A Delsarte–Yudin test of the harmonic frame {0, 1, 4, 6} modulo 14 as a ground state of exp(−2r)/r on ℂP³

N = 14 pure states of a system with 4 levels act as classical particles. Unit vectors x and y have the distance r = √(1 − |⟨x,y⟩|²). The energy E sums exp(−2r)/r over all 91 pairs, and E₀ is its minimum. The candidate is the states with amplitudes ω^(ja)/√4, where ω = exp(2πi/14), a runs over 0, 1, 4, 6, and j = 0, …, 13.

Bounds are rounded outwards (lower ones down, upper ones up). Unlike other decimals, differences from a bound (also as percentages) use its printed value.

Among the a, the differences 1, 2, …, 7 modulo 14 occur 1, 1, 1, 1, 1, 1, 0 times. So |Σ ω^(ja)|² = 4, 2, 4, 2, 4, 2, 4 for j = 1, …, 7, and dividing by 16 gives the squared overlaps.

Write exp(−2r)/r as f(t), with t = |⟨x,y⟩|². The zonal polynomials of ℂP³ are P₁ = (4t − 1)/3, P₂ = (15t² − 10t + 1)/6, P₃ = (56t³ − 63t² + 18t − 1)/10, … Decimals are calculated from unrounded values, and then rounded.
t | partners n | f | P₁ | P₂ | P₃
1/8 | 6 | 0.1646286 | −1/6 | −1/384 | 3/80
1/4 | 7 | 0.204291 | 0 | −3/32 | 7/160
So E/N = ½ Σ n f = 1.208904. The candidate's structure factors S_k = 1 + Σ n P_k are S₁ = 0, S₂ = 21/64, S₃ = 49/32, so it's a 1-design. Any configuration's S_k are sums of squares, and for h = Σ c_k P_k,
2E/N = 14c₀ − h(1) + Σ n (f − h) + Σ_(k≥1) c_k S_k.
A bound needs h ≤ f and c₁, c₂, … ≥ 0.

Interpolating f at its own 1/8, 1/8, 1/4, 1/4 gives Newton coefficients 0.1646286, 0.2700689, 0.3778403, 0.4838371, and h = 0.22602 + 0.3835364 P₁ + 0.2720954 P₂ + 0.08639949 P₃. It proves E₀/N ≥ 1.0981, and misses the candidate by (c₂S₂ + c₃S₃)/2 ≈ 0.111.

With S₁ = 0 the 13 partners have the mean t = 5/26, so Jensen's inequality suggests a tangent there. At t = 5/26, f = 0.1844002 and f′ = 0.3193341, so the tangent is h = 0.2028233 + 0.2395005 P₁. The slack f − h = (t − 5/26)² f⁽²⁾(ξ)/2 is nonnegative, like every derivative of f. Hence E₀/N ≥ (14c₀ − h(1))/2 ≈ (14 × 0.2028233 − 0.4423238)/2, and
1.1986 ≤ E₀/N ≤ 1.2090.

These bounds differ by 0.0104, which is 3.1% of the 0.331 saved over random positions. Of the slack, 50.1% comes from t = 1/8 and 49.9% from t = 1/4. The candidate is not a ground state: numerical descent reaches a verified E/N ≤ 1.2010, which is below the candidate's E/N by 0.00790, or 76% of the gap. So 1.1986 ≤ E₀/N ≤ 1.2010.